Exactly solvable pieces for the spin-1/2 Heisenberg model on the pendant-spin dice lattice, J = (1, −1, 1/2)

Spins 1/2 sit on the infinite dice lattice with one extra site hanging from every site. Its 2D cell has six sites (A, B1, B2, C1, C2, D), and B1(1,0) is B1 shifted by (1,0) cells. Each cell's nine bonds form three symmetry classes:
class 1, J₁ = 1: A–B1, A–B1(1,0), A–B1(0,1), A–B2, A–B2(−1,0), A–B2(0,−1) (making a connected net)
class 2, J₂ = −1: B1–C2, B2–C1 (to the pendant sites, making dimers)
class 3, J₃ = 1/2: A–D (to the pendant sites, making dimers)
H = Σ J Sᵢ·Sⱼ counts each bond once, with ħ = 1. Bound the ground-state energy per site, e.

Decimal bounds are rounded outwards (lower ones down, upper ones up). Gaps and percentages come from the printed numbers.

Let cₖ be the mean of ⟨S·S⟩ over class k. The classes have 1, 1/3 and 1/6 bonds per site, so e = c₁ − (1/3)c₂ + (1/12)c₃. An operator inequality on a small piece, averaged over its symmetry copies, constrains c₁, c₂ and c₃ in any state. Minimizing e under such constraints gives a lower bound. A piece's sites are numbered as listed, and a sum of spins shares its letter with its quantum number.

Single bonds allow −3/4 ≤ c₁, c₂, c₃ ≤ 1/4, so e ≥ −43/48, with the optimum c = (−3/4, 1/4, −3/4).

Stars.
(a) On the six-arm star {A, B1, B2, B1(1,0), B1(0,1), B2(−1,0), B2(0,−1)}, K = S₂+…+S₇ and T = S₁+K give S₁·K = (1/2)T(T+1) − (1/2)K(K+1) − 3/8, with minimum −2 at (K, T) = (3, 5/2) (next −3/2 at (2, 3/2), then −1 at (1, 1/2)). Its six bonds of class 1 give 6c₁ ≥ −2, which the last optimum's −9/2 violates.
(b) On the seven-arm star {A, B1, B2, D, B1(1,0), B1(0,1), B2(−1,0), B2(0,−1)}, K = S₂+…+S₈ and T = S₁+K give S₁·K = (1/2)T(T+1) − (1/2)K(K+1) − 3/8, with minimum −9/4 at (K, T) = (7/2, 3) (next −7/4 at (5/2, 2), then −5/4 at (3/2, 1)). Its bonds 1–2, 1–3, 1–5, 1–6, 1–7, 1–8 (class 1) and 1–4 (class 3) give 6c₁ + c₃ ≥ −9/4, which the last optimum's −21/4 violates.
By c₂ ≤ 1/4, (a) and (b), e = (1/3)(−c₂) + (1/12)(6c₁) + (1/12)(6c₁ + c₃) ≥ −1/12 − 1/6 − 3/16 = −7/16, now at c = (−1/3, 1/4, −1/4).

Complete multipartite pieces.
(c) On the square {A, A(1,0), B2, B1(1,0)} (opposite corners first), K = S₁+S₂, L = S₃+S₄ and T = K+L give K·L = (1/2)T(T+1) − (1/2)L(L+1) − (1/2)K(K+1), with minimum −2 at (K, L, T) = (1, 1, 0) (next −1 at (1, 1, 1)). Its four bonds of class 1 give 4c₁ ≥ −2, which the last optimum's −4/3 satisfies.
They gain nothing, as c = (−1/3, 1/4, −1/4) still satisfies the one inequality kept for these pieces.

Trial states give upper bounds.
Put B1, B2, C1, C2 and D down and A up in every cell. Then 6 of 6, 0 of 2 and 1 of 1 bonds are antiparallel, so c = (−1/4, 1/4, −1/4) and e ≤ −17/48 < −0.3541.
On each antiparallel bond, with i up and j down, now apply exp(−2iθ SˣᵢSʸⱼ), and write s = sin θ, u = cos θ. These gates commute, and a partner of spin S shortens a site's mean spin by u^(2S). Summing 2S over a site's partners gives m = 7 (A), 3 (B1, B2), 0 (C1, C2) and 1 (D). With g = uᵐ⁻¹, a gated bond's ⟨S·S⟩ is multiplied by gᵢgⱼ + s(gᵢ + gⱼ), and any other's by u^(2S) for each partner that its ends don't share:
  c₁ = −(1/4)u⁸ − (1/4)su² − (1/4)su⁶
  c₂ = (1/4)u³
  c₃ = −(1/4)u⁶ − (1/4)s − (1/4)su⁶
At s = 0.2, c ≈ (−0.3046, 0.2352, −0.3154) and e ≤ −0.4092.

Each row keeps the pieces above it, except in the last column. Gaps run from the exact fractions above to the −0.4092 of the gated state, relative to its magnitude.
pieces added | inequalities kept for these pieces (the strongest for each left side) | e ≥ | gap | e ≥ from these and single bonds
single bonds | 6 | −0.8959 | 119% | −0.8959
stars | 8 | −0.4375 | 6.9% | −0.4375
complete multipartite pieces | 1 | −0.4375 | 6.9% | −0.6459
The last column also rests on:
  for complete multipartite pieces, e = (1/3)(−c₂) + (1/12)c₃ + (1/4)(4c₁) ≥ −1/12 − 1/16 − 1/2 = −31/48
Of the inequalities kept in all rows together, six aren't printed above, as no bound in the table needs them.

So −0.4375 ≤ e ≤ −0.4092. The gated state leaves slack 0.0148 in c₂ ≤ 1/4, 0.1724 in (a) and 0.1070 in (b). Multiplied by 1/3, 1/12 and 1/12, that is 17%, 51% and 32% of the gap of 0.0283. With e ≤ −0.4092, the inequalities above force −0.334 ≤ c₁ ≤ −0.276; c₂ ≥ 0.165; −0.590 ≤ c₃ ≤ 0.090. Separable pairs have c₁ ≥ −1/4, so there are entangled bonds in class 1.